Two-mode Rabi model: lowest level of a sector

A doublet (σz = ±1, σ₊ = σ₋† = |↑⟩⟨↓|) couples to untruncated oscillators a and b. In units of a's quantum,
H = a†a + 2b†b + 0.25σz + 0.6(ab + a†b†)(σ₊ + σ₋).
Enclose the lowest energy E among the states that H connects to |0,0,↑⟩ (no quanta in a, none in b).

Bounds are rounded outwards (lower ones down, upper ones up). Gaps, misses and percentage errors come from the printed numbers.

abσ₋ annihilates |0,0,↑⟩, and a†b†σ₋ and a†b†σ₊ alternately generate |0,0,↑⟩, |1,1,↓⟩, |2,2,↑⟩, |3,3,↓⟩, |4,4,↑⟩, …. In this chain d(n) = ⟨n|H|n⟩ and β(n) = ⟨n−1|H|n⟩², counting sites from 0.
|2j,2j,↑⟩: d(2j) = 2j + 2(2j) + 0.25 = 6j + 0.25, β(2j) = 0.36(2j)².
|2j+1,2j+1,↓⟩: d(2j+1) = (2j+1) + 2(2j+1) − 0.25 = 6j + 2.75, β(2j+1) = 0.36(2j+1)².
Thus d = 0.25, 2.75, 6.25, 8.75, 12.25, 14.75, 18.25, 20.75, … and β = 0, 0.36, 1.44, 3.24, 5.76, 9, 12.96, 17.64, ….

For any weight q > 0, a link can lower the energy by at most qψ(n)² + (β/q)ψ(n−1)², by a completed square. So H ≥ diag R, with R(n) = d(n) − q(n) − β(n+1)/q(n+1) and q(0) = 0. The weights q(2j) = 2(2j) and q(2j+1) = 2(2j+1) give
R(2j) = 6j + 0.25 − 2(2j) − 0.18(2j+1) = 1.64j + 0.07,
R(2j+1) = 6j + 2.75 − 2(2j+1) − 0.18(2j+2) = 1.64j + 0.39.
So R = 0.07, 0.39, 1.71, 2.03, 3.35, … and E ≥ R(0) = 0.07.

Now keep sites 0 to 3 exact. For the tail, q(2j) = 2.5(2j) and q(2j+1) = 2.5(2j+1) give
R(2j) = 6j + 0.25 − 2.5(2j) − 0.144(2j+1) = 0.712j + 0.106,
R(2j+1) = 6j + 2.75 − 2.5(2j+1) − 0.144(2j+2) = 0.712j − 0.038.
Beyond site 3, R(n) ≥ R(5) = 1.386 ≥ x = 0.0998, so there the pivots of H − x, eliminated inwards by p(n) = d(n) − x − β(n+1)/p(n+1), are at least q(n). From q(4) = 10, rounding down:
p(3): 8.6502 − 5.76/10 → 8.0742
p(2): 6.1502 − 3.24/8.0742 → 5.7489
p(1): 2.6502 − 1.44/5.7489 → 2.3997
p(0): 0.1502 − 0.36/2.3997 → 0.0001
All are positive, so E ≥ 0.0998. The state ψ = (100, −25, 5, −1) has Σψ² = 10651 and Σdψ² = 2500 + 1718.75 + 156.25 + 8.75 = 4383.75, and the links subtract 2(2500√0.36 + 125√1.44 + 5√3.24) ≥ 3318, so ⟨H⟩ ≤ (4383.75 − 3318)/10651 ≤ 0.1001.

The coupling lowers the level by S = d(0) − E ≈ 0.150. Each row is a separate certificate, whose pivots keep more digits than the worked ones.
last site kept | lower (pivots) | upper (chain cut there) | gap/S | time
1 | 0.097 | 0.114 | 0.11 | 3 ms
2 | 0.0998 | 0.1010 | 0.0080 | 3 ms
3 | 0.099971 | 0.100040 | 4.6e-4 | 3 ms
4 | 0.0999802 | 0.0999840 | 2.5e-5 | 4 ms
5 | 0.09998063 | 0.09998085 | 1.5e-6 | 3 ms
6 | 0.099980662 | 0.099980673 | 7.3e-8 | 3 ms

The bound 0.07 misses by 20% of S, of which 77% is ⟨R⟩ − R(0) and 23% the dropped squares. Uncertified, ⟨a†a⟩ ≈ 0.0642, ⟨b†b⟩ ≈ 0.0642 and ⟨σz⟩ ≈ 0.882.

Second-order perturbation theory about site 0 gives 0.25 − 0.36/2.5 ≈ 0.10600, which is too high by 4.0% of S. Fourth order adds (0.36/2.5²)(0.36/2.5 − 1.44/6) ≈ −0.00553, and the sum, 0.10047, is too high by 0.33% of S. Without the even links (rotating-wave approximation) the lowest level is in the pair |0,0,↑⟩, |1,1,↓⟩, at 1.5 − √(1.25² + 0.36) ≈ 0.1135, which is too high by 9.0% of S.

With the couplings scaled by λ, new round weights, and the miss and S taken from each row's upper bound:
λ | bound from the least R | E | its miss/S
0.25 | 0.23875 | [0.24097, 0.24098] | 25%
0.5 | 0.20500 | [0.21364, 0.21365] | 24%
1.5 | −0.1550 | [−0.1086, −0.1085] | 13%
2 | −0.650 | [−0.464, −0.463] | 26%